Bounds from closed walks for the Hubbard model on a two-dimensional net with four-rings, 8-rings and four sites per cell at n = 1

Spin-½ electrons move on an infinite two-dimensional lattice with sites A, B, C and D in each cell. Each cell's bonds, with the far end's cell offset in brackets, are of four types:
  α: B–C, B–D, with t = 1
  β: C–D(0,1), with t = 1
  γ: B–B(1,1), with t = 1
  δ: A–C, A–D, with t = 2
Coordination numbers are 2 for A, 4 for B, and 3 for C and D.

  H = −Σ_bonds t T_ij + Σ_sites U d_i,

with T_ij = Σ_σ (c†_iσ c_jσ + h.c.), n_i = n_i↑ + n_i↓ and d_i = n_i↑ n_i↓. Here U = 12. There is n = 1 electron per site, and e is the ground-state energy per site. What do closed walks prove about e and ⟨d⟩?

Bounds are rounded outwards (lower ones down, upper ones up). Gaps come from the printed bounds, as does the percentage after “at least”, which is rounded down.

The Langer–Mattis bound. The lattice is bipartite, so averaging over particle–hole conjugation makes every ⟨n_iσ⟩ = ½. Then b_iσ = (2n_i,−σ − 1)c_iσ has {b, b†} = 1 and ⟨{c, b†}⟩ = 0, so c and b obey Pauli's principle as two orbitals would. Since d = (c†b + b†c)/4 + n_σ/2, H is quadratic in them apart from U/4 per site, and a level ε of the hopping matrix gives the block [[ε, 1.5], [1.5, 0]] for each spin. Filling the negative levels gives
  e ≥ 3 − avg √(ε² + 9),
where avg is the mean over that matrix's spectrum. The Fermi sea in a staggered magnetic field ±Δ has ⟨d_i⟩ = ¼ − m_i², m_i being its staggered shift of ⟨n_i↑⟩. With |U|m² ≥ 2Δm − Δ²/|U|,
  e ≤ 3 + Δ²/12 − avg √(ε² + Δ²).

At wave vector k the levels solve ε⁴ + (2 cos(k₁ + k₂))ε³ − 11ε² + (10 cos k₂ − 18 cos(k₁ + k₂))ε + 8 cos k₁ + 8 cos(k₁ + 2k₂) = 0. Let w count the walks of j steps to each site, weighted by the product of their t. Then Σw², averaged over the start, is M_2j = avg ε^2j.
  From A, by j:
    1: 2 on C, D. Σw² = 8.
    2: 8 on A; 4 on B; 2 on C(0,−1), D(0,1). Σw² = 88.
    3: 22 on C, D; 4 on B(−1,−1), A(0,−1), A(0,1), B(1,1); 2 on B(0,−1), B(0,1). Σw² = 1040.
    4: 88 on A; 52 on B; 32 on C(0,−1), D(0,1); 10 on D(0,−1), C(0,1); 4 on B(−2,−2), C(−1,−1), D(−1,−1), C(1,1), D(1,1), B(2,2); 2 on B(−1,−2), B(−1,0), B(1,0), B(1,2). Σw² = 12808.
    5: 260 on C, D; 84 on A(0,−1), A(0,1); 64 on B(−1,−1), B(1,1); 46 on B(0,−1), B(0,1); 16 on A(−1,−1), A(1,1); 10 on C(0,−2), D(0,2); 6 on 4 sites; 4 on 6 sites; 2 on 8 sites. Σw² = 162720.
  From B, by j:
    1: 1 on B(−1,−1), C, D, B(1,1). Σw² = 4.
    2: 4 on A, B; 1 on B(−2,−2), C(−1,−1), D(−1,−1), C(0,−1), D(0,1), C(1,1), D(1,1), B(2,2). Σw² = 40.
    3: 13 on C, D; 7 on B(−1,−1), B(1,1); 4 on A(−1,−1), A(1,1); 2 on A(0,−1), A(0,1); 1 on B(−3,−3), C(−2,−2), D(−2,−2), C(−1,−2), D(−1,0), B(0,−1), B(0,1), C(1,0), D(1,2), C(2,2), D(2,2), B(3,3). Σw² = 488.
    4: 52 on A; 40 on B; 18 on C(0,−1), D(0,1); 16 on 4 sites; 10 on B(−2,−2), B(2,2); 5 on D(0,−1), C(0,1); 4 on A(−2,−2), A(2,2); 2 on 8 sites; 1 on 10 sites. Σw² = 6300.
  From C (and likewise D), by j:
    1: 2 on A; 1 on B, D(0,1). Σw² = 6.
    2: 6 on C; 5 on D; 2 on A(0,1); 1 on B(−1,−1), B(0,1), B(1,1). Σw² = 68.
    3: 22 on A; 13 on B; 11 on D(0,1); 5 on C(0,−1), C(0,1); 1 on B(−2,−2), C(−1,−1), D(−1,−1), B(−1,0), C(1,1), D(1,1), B(1,2), B(2,2). Σw² = 832.
    4: 68 on C; 62 on D; 32 on A(0,1); 18 on B(0,1); 16 on B(−1,−1), B(1,1); 10 on A(0,−1); 5 on B(0,−1), D(0,2); 4 on A(−1,−1), A(1,1); 2 on D(−1,0), D(1,2); 1 on 12 sites. Σw² = 10530.
Carried on to j = 6, this gives M_2 = (8 + 4 + 2 × 6)/4 = 6, M_4 = (88 + 40 + 2 × 68)/4 = 66, M_6 = (1040 + 488 + 2 × 832)/4 = 798, M_8 = (12808 + 6300 + 2 × 10530)/4 = 10042, M_10 = 130001 and M_12 = 1721742.

In x = ε², the square root has negative even derivatives and positive odd ones. So Gauss's quadrature overestimates its mean, and Radau's, with an extra node at x = 0, underestimates it.
  One Gauss node, at M_2: e ≥ 3 − √(6 + 9) ≥ −0.8730.
  One Radau node, at M_4/M_2 = 11 with weight M_2²/M_4 = 6/11, and Δ = 5.5: 3 + 121/48 − (5/11) × 5.5 − (6/11)√(11 + 30.25) gives e ≤ −0.4824.
More nodes are zeros of the orthogonal polynomials P_(j+1) = εP_j − a_j P_(j−1), with a_j = 6, 5, 2.4, 187/45, 75455/13464, ≈2.5670. Numbers marked ≈ are rounded from exact fractions, which the later steps use. An equation with ≈ has rounded coefficients, and the nodes solve the exact one. Each sum is of weight × square root, and its bound is certified from unrounded values.
  Gauss, to M_6: 5x² − 67x + 72 = 0 at 1.17822 and 12.22178; 0.56339 × 3.19033 + 0.43661 × 4.60671 ≈ 3.80874, so e ≥ −0.8088.
  Radau, to M_8, Δ = 5.5: 9x² − 158x + 541 = 0 at 4.66216 and 12.89339; 0.34566 × 5.50000 + 0.29603 × 5.90865 + 0.35831 × 6.56836 ≈ 6.00378, so e ≤ −0.4829.
  Gauss, to M_10: 4488x³ − 103941x² + 606811x − 362184 = 0 at 0.67196, 8.72819 and 13.75961; 0.48531 × 3.10998 + 0.27985 × 4.21049 + 0.23484 × 4.77070 ≈ 3.80796, so e ≥ −0.8080.
  Radau, to M_12, Δ = 5.5: x³ − 25.727x² + 180.27x − 235 ≈ 0 at 1.68016, 9.85777 and 14.18879; 0.22696 × 5.50000 + 0.29177 × 5.65068 + 0.30451 × 6.33307 + 0.17676 × 6.66624 ≈ 6.00379, so e ≤ −0.4829.
Walks of 16, 24 or 32 steps give −0.8080 ≤ e ≤ −0.4829, in <0.1 s. By Radau's rule the lower formula is at most −0.8079.

Anderson's bound instead spreads one cell of H − μN over equivalent terms of an operator h on the sites A00 B00 C00 D00 D01 B11, numbered from 1, and takes its lowest level over all particle numbers. Sites are named by position, so B10 is site B of cell (1,0). The best weights, at μ = 6, round to
  h = −1.28 T_23 − 0.72 T_24 − T_35 − T_26 − 2.57 T_13 − 1.43 T_14 + 12 d_1 + 11.86 d_2 + 0.14 d_6 + 20.46 d_3 + 3.92 d_4 − 0.38 d_5 − 6 n_1 − 5.93 n_2 − 0.07 n_6 − 10.23 n_3 − 1.96 n_4 + 0.19 n_5.
With 0, 1, 2, … electrons the lowest levels are about 0.00, −11.80, −19.20, −24.56, −26.63, −26.985, −26.986, −26.985, −26.63, −24.56, −19.20, −11.80, 0.00. The proved minimum gives e ≥ [−26.9858 + 6 × 4]/4 ≥ −0.7465.
Below, U varies, and the best bounds' gap is relative to |upper bound|.
U | Langer–Mattis | cluster | upper bound | gap
3 | −1.5238 | −1.7382 | −1.3383 | 14%
6 | −1.1956 | −1.2646 | −0.8761 | 36%
12 | −0.8080 | −0.7465 | −0.4829 | 55%
24 | −0.4671 | −0.3918 | −0.2477 | 58%
48 | −0.2455 | −0.1984 | −0.1247 | 59%
The cluster is better at U = 12, 24 and 48. At large U the two formulas tend to −12/|U| and −6/|U|.

At U = 12, a matrix-product state of bond dimension 120 on independent strips improves the upper bound to −0.5906, so at least 33% of the gap between the two 32-step bounds lies on the upper side. Thus −0.7465 ≤ e ≤ −0.5906. The lower bound comes from the cluster, as worked above. Since e is concave in U with slope ⟨d⟩, the chord to U = 24 gives ⟨d⟩ ≥ (−0.3918 + 0.5906)/12 ≥ 0.016, and that to U = 6 gives ⟨d⟩ ≤ (−0.5906 + 1.1956)/6 ≤ 0.101. Uncertified, the lower formula's slope is 0.046, and the best trial state has 0.040.